A donor in a prolate valley and a magnetic field

The masses along x, y and z are 1, 1 and 10. In effective atomic units H = ½(p_x + A_x)² + ½(p_y + A_y)² + 0.05p_z² − 1/r, with A = 0.1(−y, x, 0) for a field B = 0.2. Enclose E, the lowest level with L_z = m = −2 and odd parity under z → −z, in the 3D continuum.

Bounds are rounded outwards (lower ones down, upper ones up). Gaps and percentages come from the printed numbers.

Without the attraction the spectrum starts at E₀ = 0.1, the lowest Landau level.

Lowering every inverse mass to 0.1 and dropping the harmonic term leaves a Coulomb level with n = 4, so E ≥ −1/(2·0.1·4²) − 0.2 ≥ −0.5125. The kinetic energy contains 0.05(p_x² + p_y² + p_z²) and 0.45(p_x² + p_y²). Each can take part of the charge, as a Coulomb problem in 3 and 2 dimensions with n ≥ 4 and 5/2. Shares in the ratio 1.6 : 5.625 give E ≥ −1/14.45 − 0.2 ≥ −0.2693. From above, the trial function r³ e^(−λr) with nℓ = 4f has ⟨H⟩ = 0.35λ² − 0.25λ − 0.2 + 0.075/λ², and λ = 0.79 gives E ≤ −0.0588.

To prove E ≥ ε, show that H − ε has no negative eigenvalue. For a share t of the kinetic energy, write H − ε = [t(p² + λ²)/2 − 1/r] + W. The bracket is diagonal in the Sturmians, which are Coulomb functions with the common exponent λ and ⟨1/r⟩ = 1. Its entries are tλn − 1, with n = radial nodes + ℓ + 1, so only the first few are negative. W is a sum of squares ‖Xψ‖². Projecting each Xψ on a few Sturmians can only lower it, and leaves a finite matrix (Bazley–Fox).

Take t = 0.1, λ = 1.9 and ε = −0.1106, so that W = 0.45|p_x − ip_y − 0.1i(x − iy)|² + 0.0005(x² + y²) + 0.0001 in this sector, where |X|² means X†X. Drop the last term, which is positive. Let c₁ to c₈ be ψ's coefficients on (nℓ) = 4f, 5f, 6f, 6h, 7f, 7h, 8f, 8h. The bracket is nonnegative on all others, and on these it gives
  −0.24c₁² − 0.05c₂² + 0.14c₃² + 0.14c₄² + 0.33c₅² + 0.33c₆² + 0.52c₇² + 0.52c₈².
Projected on n ≤ 6, the term in |p_x − ip_y − 0.1i(x − iy)|² adds
  1.709(c₁ + 0.4789c₂ − 0.1790c₃ + 0.4766c₄ − 0.1321c₅ + 0.1517c₆ + 0.009152c₇ − 0.009949c₈)²
  + 1.328(c₂ + 0.3074c₃ − 0.09047c₄ − 0.4758c₅ + 0.5590c₆ + 0.02967c₇ − 0.03226c₈)².
The term in x² + y² adds
  0.004374(c₁ − (3√2/4)c₂ + (1/2)c₃ − (√5/5)c₄ − (√30/60)c₅ + (√15/30)c₆)²
  + 0.006014(c₂ − √2 c₃ + (4√10/55)c₄ + (√15/5)c₅ − (√30/11)c₆ − 0.1557c₇ + 0.1693c₈)²
  + 0.003124(c₃ − 1.351c₅ + (2√330/75)c₇)²
  + 0.003579(c₄ − (41√3/90)c₆ + (√78/45)c₈)²
  + 9.622e-4(c₅ − (2√11/11)c₇)²
  + 0.002464(c₆ − (√26/13)c₈)².
The sum has the diagonal 1.47, 1.68, 0.336, 0.544, 0.671, 0.791, 0.523, 0.522. Eliminating c₈ down to c₁ gives the pivots 0.522, 0.523, 0.788, 0.478, 0.539, 0.206, 0.436, 0.080. With no negative pivots, E ≥ −0.1106.

Now every square is projected on n ≤ N + 1 and ℓ ≤ max ℓ + 1. The upper bound is Rayleigh–Ritz's on n ≤ N, with its own λ, and both are checked in interval arithmetic.
N | max ℓ | functions | λ | t | lower | upper | gap/binding | seconds, given λ
4 | 3 | 1 | 1.9 | 0.099 | −0.130 | −0.058 | 0.41 | 0.1
5 | 4 | 2 | 1.7 | 0.099 | −0.102 | −0.065 | 0.21 | 0.1
6 | 5 | 4 | 1.6 | 0.099 | −0.0807 | −0.0735 | 0.041 | 0.1
8 | 7 | 9 | 1.6 | 0.099 | −0.07766 | −0.07681 | 0.0048 | 0.1
10 | 9 | 16 | 1.6 | 0.099 | −0.077463 | −0.07730 | 9.2e-4 | 0.1
13 | 12 | 30 | 1.6 | 0.099 | −0.0774407 | −0.077428 | 7.2e-5 | 0.1
17 | 16 | 56 | 2 | 0.077 | −0.077438689 | −0.07743845 | 1.3e-6 | 0.1
23 | 20 | 108 | 2.5 | 0.051 | −0.0774386537 | −0.0774386490 | 2.6e-8 | 0.2
The binding energy obeys 0.1774386490 ≤ E₀ − E ≤ 0.1774386537, and relative gaps use its lower end. The earlier lower bounds fall short of the best upper one by 245% (heaviest mass), 108% (split charge) and 19% (the worked projection).

At N = 13 and ε = −0.0774407, W = 0.4505|p_x − ip_y − 0.1i(x − iy)|² + 0.000495(x² + y²) + 0.0005p_z² + 0.0210207. Without the term in |p_x − ip_y − 0.1i(x − iy)|², the bound is −0.25; without x² + y², the bound is −0.090; without p_z², the bound is −0.07767.

Keeping only the lowest angular momenta, at N = 13 and the same λ, with t searched afresh:
max ℓ | its weight in ψ at N = 23 (uncertified) | lower | upper
3 | 0.8565 | −0.27 | −0.067
5 | 0.1271 | −0.0797 | −0.0752
7 | 0.0146 | −0.07762 | −0.07701
9 | 0.0016 | −0.077458 | −0.077369

The best Ritz function's moments (uncertified), with the first trial's in brackets, are ⟨1/r⟩ ≈ 0.213 (0.198), ⟨x² + y²⟩ ≈ 22.9 (24.0), ⟨z²⟩ ≈ 5.09 (12.0), ⟨p_x² + p_y²⟩ ≈ 0.397 (0.416) and ⟨p_z²⟩ ≈ 0.452 (0.208).

Other levels, bounded the same way:
sector | level | lower | upper | level − E ≥ | ≤
m = 0, even in z | 1 | −0.91778 | −0.91775 | −0.84035 | −0.84031
m = 0, odd in z | 1 | −0.38287 | −0.38286 | −0.30544 | −0.30542
m = −1, even in z | 1 | −0.21712 | −0.21711 | −0.13969 | −0.13967

Varying B:
B | E₀ | binding at least | at most
0.06 | 0.03 | 0.11196 | 0.11197
0.14 | 0.07 | 0.15407 | 0.15408
0.2 | 0.1 | 0.17743 | 0.17744
0.28 | 0.14 | 0.20311 | 0.20313